A lower bound worked in full for LiCH₂ with C–H1 at 1.6 Å, (3e, 3o)

The model geometry is planar C2v, with these bond lengths in Å: Li–C 1.91; each C–H 1.11. Angle: H1–C–H2 105°. From there C–H1 is set to 1.6 Å, the pieces moving rigidly. H is the Coulomb Hamiltonian of 3 electrons in the 3 natural orbitals of a ²A″ CASSCF/def2-SVP solution, with 4 inner orbitals (4 a′) kept full.

Orbitals (Cs labels; main atomic weights):
1 (a′): σ(C–H1); H1 1s 53%, C 2p 44%
2 (a″): C 2pπ
3 (a′): σ*(C–H1); H1 1s 46%, C 2p 44%

With E_pq = Σ_σ a†_pσ a_qσ, and leaving out the constant energy of the nuclei and inner orbitals, H = Σ h_pq E_pq + ½ Σ (pq|rs)(E_pq E_rs − δ_qr E_ps). The integrals below, rounded to whole millihartrees (mEh), define this finite model, whose lower bounds say nothing about the continuum. Those not related to them by permutation symmetry are zero.
h₁₁ = −1233, h₂₂ = −1009, h₃₃ = −906, h₁₃ = −65
(11|11) = 507, (22|22) = 496, (33|33) = 542, (11|22) = 367, (11|33) = 508, (22|33) = 398
(12|12) = 16, (13|13) = 158, (23|23) = 20
(11|13) = −29, (12|23) = 16, (13|22) = 106, (13|33) = −14

Enclose its lowest doublet energy E by a trial state and a certificate short enough to check.

Energy bounds are rounded outwards (lower ones down, upper ones up), and floors on eigenvalues and the certificate's constant are rounded down. Gaps come from the printed energies.

The determinant Φ with occupations |210⟩ has E₀ = 2h₁₁ + h₂₂ + (11|11) + 2(11|22) − (12|12) = −2250. These orthogonal functions have its spin:
E₃₁²Φ/2, with coupling to Φ (13|13) = 158, lies −2h₁₁ + 2h₃₃ − (11|11) + (33|33) − 2(11|22) + 2(22|33) + (12|12) − (23|23) = 747 above it
E₂₁E₃₂Φ, with squared norm 2 and coupling to Φ −h₁₃ − (11|13) + 2(12|23) − (13|22) = 20
On Φ and these, H − E₀ has the lower triangle [0; 158, 747; 20, −43, 604]. The coefficients 1, −0.2, −0.04 give E ≤ −2250 − 34.6416/1.0432 ≤ −2283.20. Full CI, which is numerically exact, gives E ≤ −2284.029, so the correlation energy E₀ − E is 34.029 mEh.

On 3 electrons, H is a sum over pairs of K = (h + h′)/2 + v, where h and h′ act on the pair's two electrons and v is their repulsion. A doublet has on average 1.5 singlet and 1.5 triplet pairs. Each costs at least K's lowest eigenvalue for its spin (the D condition). The normalized pair 11 has 2×(−1233)/2 + 507 = −726.0, and 12 has (−1233 − 1009)/2 + 367 ± 16. Here are K's blocks, as rounded lower triangles, each with a floor on its eigenvalues that was proved by exact elimination.
Singlet 11, 13, 22, 33: [−726.0; −87.0, −403.5; 16.0, 22.6, −513.0; 158.0, −65.8, 20.0, −364.0] ≥ −794.9
Singlet 12, 23: [−738.0; 89.5, −539.5] ≥ −772.4
Triplet 12, 23: [−770.0; −57.5, −579.5] ≥ −786.1
Triplet 13: −719.5
So E ≥ −1.5×794.9 − 1.5×786.1 = −2371.5, a gap of 257% of the correlation energy.

Holes give the Q condition. The full shell has the Fock elements F₁₁ = −1233 + 507 + 2×367 − 16 + 2×508 − 158 = 850, F₂₂ = −1009 + 496 + 2×367 − 16 + 2×398 − 20 = 981, F₃₃ = −906 + 542 + 2×508 − 158 + 2×398 − 20 = 1270 and F₁₃ = 88, and the energy tr(h + F) = −47. Its 3 holes have −F for h and the same repulsion, and form 1.5 singlet and 1.5 triplet pairs.
Singlet 11, 13, 22, 33: [−343.0; −103.2, −394.0; 16.0, 22.6, −485.0; 158.0, −82.0, 20.0, −728.0] ≥ −790.4
Singlet 12, 23: [−532.5; 78.0, −707.5] ≥ −737.3
Triplet 12, 23: [−564.5; −46.0, −747.5] ≥ −758.5
Triplet 13: −710.0
So E ≥ −47 − 1.5×790.4 − 1.5×758.5 ≥ −2370.4, a gap of 254%.

Subtracting squares first does better. Let γ_pq = ⟨E_pq⟩ and Γ_pq,rs = Σ_στ ⟨a†_pσ a†_qτ a_sτ a_rσ⟩ = Γ_qp,sr = Γ_rs,pq in a real state, so that ⟨H⟩ = Σ h_pq γ_pq + ½ Σ (pr|qs) Γ_pq,rs. ‖B‖² is ⟨B†B⟩ summed over any spin components, P†_pq = a†_p↑a†_q↓ + a†_q↑a†_p↓ (one term if p = q), and σ_pq = a†_p σ a_q with Pauli's matrices.
s₁ = ‖P†₁₃ − 0.65P†₁₁ − 0.14P†₃₃‖² = 2.4421 − 1.4225γ₁₁ − 1.0196γ₃₃ + 1.58γ₁₃ + 0.21125Γ₁₁,₁₁ + Γ₁₃,₁₃ + Γ₁₃,₃₁ + 0.0098Γ₃₃,₃₃ − 1.3Γ₁₁,₁₃ + 0.091Γ₁₁,₃₃ − 0.28Γ₁₃,₃₃
s₂ = ‖P†₂₂ + 0.11P†₁₁‖² = 1.0121 − 0.0121γ₁₁ − γ₂₂ + 0.00605Γ₁₁,₁₁ + 0.5Γ₂₂,₂₂ + 0.11Γ₁₁,₂₂
s₃ = ‖σ₁₃ − 0.2σ₃₁ + 0.1σ₃₃ − 0.09σ₂₂‖² = 0.12γ₁₁ + 0.0243γ₂₂ + 3.03γ₃₃ − 0.12γ₁₃ − 2.08Γ₁₃,₁₃ − 1.04Γ₁₃,₃₁ − 0.0243Γ₂₂,₂₂ + 0.018Γ₂₃,₂₃ + 0.036Γ₂₃,₃₂ − 0.03Γ₃₃,₃₃ + 1.2Γ₁₁,₃₃ + 0.288Γ₁₂,₂₃ + 0.144Γ₁₂,₃₂ − 0.48Γ₁₃,₃₃

In ⟨H⟩ − 173.5s₁ − 107.9s₂ − 107.4s₃, these coefficients change:
constant: −2.4421×173.5 − 1.0121×107.9 ≥ −532.91
γ₁₁: −1233 + 1.4225×173.5 + 0.0121×107.9 − 0.12×107.4 ≈ −997.78
γ₂₂: −1009 + 107.9 − 0.0243×107.4 ≈ −903.71
γ₃₃: −906 + 1.0196×173.5 − 3.03×107.4 ≈ −1054.52
γ₁₃: −130 − 1.58×173.5 + 0.12×107.4 ≈ −391.24
Γ₁₁,₁₁: 253.5 − 0.21125×173.5 − 0.00605×107.9 ≈ 216.2
Γ₁₃,₁₃: 508 − 173.5 + 2.08×107.4 ≈ 557.89
Γ₁₃,₃₁: 158 − 173.5 + 1.04×107.4 ≈ 96.2
Γ₂₂,₂₂: 248 − 0.5×107.9 + 0.0243×107.4 ≈ 196.66
Γ₂₃,₂₃: 398 − 0.018×107.4 ≈ 396.07
Γ₂₃,₃₂: 20 − 0.036×107.4 ≈ 16.13
Γ₃₃,₃₃: 271 − 0.0098×173.5 + 0.03×107.4 ≈ 272.52
Γ₁₁,₁₃: −58 + 1.3×173.5 = 167.55
Γ₁₁,₂₂: 16 − 0.11×107.9 ≈ 4.13
Γ₁₁,₃₃: 158 − 0.091×173.5 − 1.2×107.4 ≈ 13.33
Γ₁₂,₂₃: 32 − 0.288×107.4 ≈ 1.07
Γ₁₂,₃₂: 212 − 0.144×107.4 ≈ 196.53
Γ₁₃,₃₃: −28 + 0.28×173.5 + 0.48×107.4 ≈ 72.13
Sharing each, unrounded, among its equal moments gives new integrals, and a new K.
Singlet 11, 13, 22, 33: [−565.39; −19.85, −372.06; 4.13, 22.63, −510.39; 13.33, −87.32, 20.00, −509.48] ≥ −568.42
Singlet 12, 23: [−567.74; 0.99, −566.92] ≥ −568.41
Triplet 12, 23: [−599.74; 0.08, −599.18] ≥ −599.76
Triplet 13: at least −564.46
So E ≥ −532.91 − 1.5×568.42 − 1.5×599.76 = −2285.18, a gap of 3.4%, and with the short trial state −2285.18 ≤ E ≤ −2283.20.

What each square buys, with the weights optimized afresh each time:
square | E ≥ with those up to it | E ≥ with all but it
s₁ | −2314.4 | −2368.7
s₂ | −2307.2 | −2314.4
s₃ | −2285.2 | −2307.2

A semidefinite program over all squares of aa, a†a† and a†a (DQG) certifies −2284.650 (a gap of 1.8%, in 0.03 s). Adding T1 and T2′, the sums of two squares of cubic operators whose three-electron terms cancel, gives −2284.030 (exact but for rounding).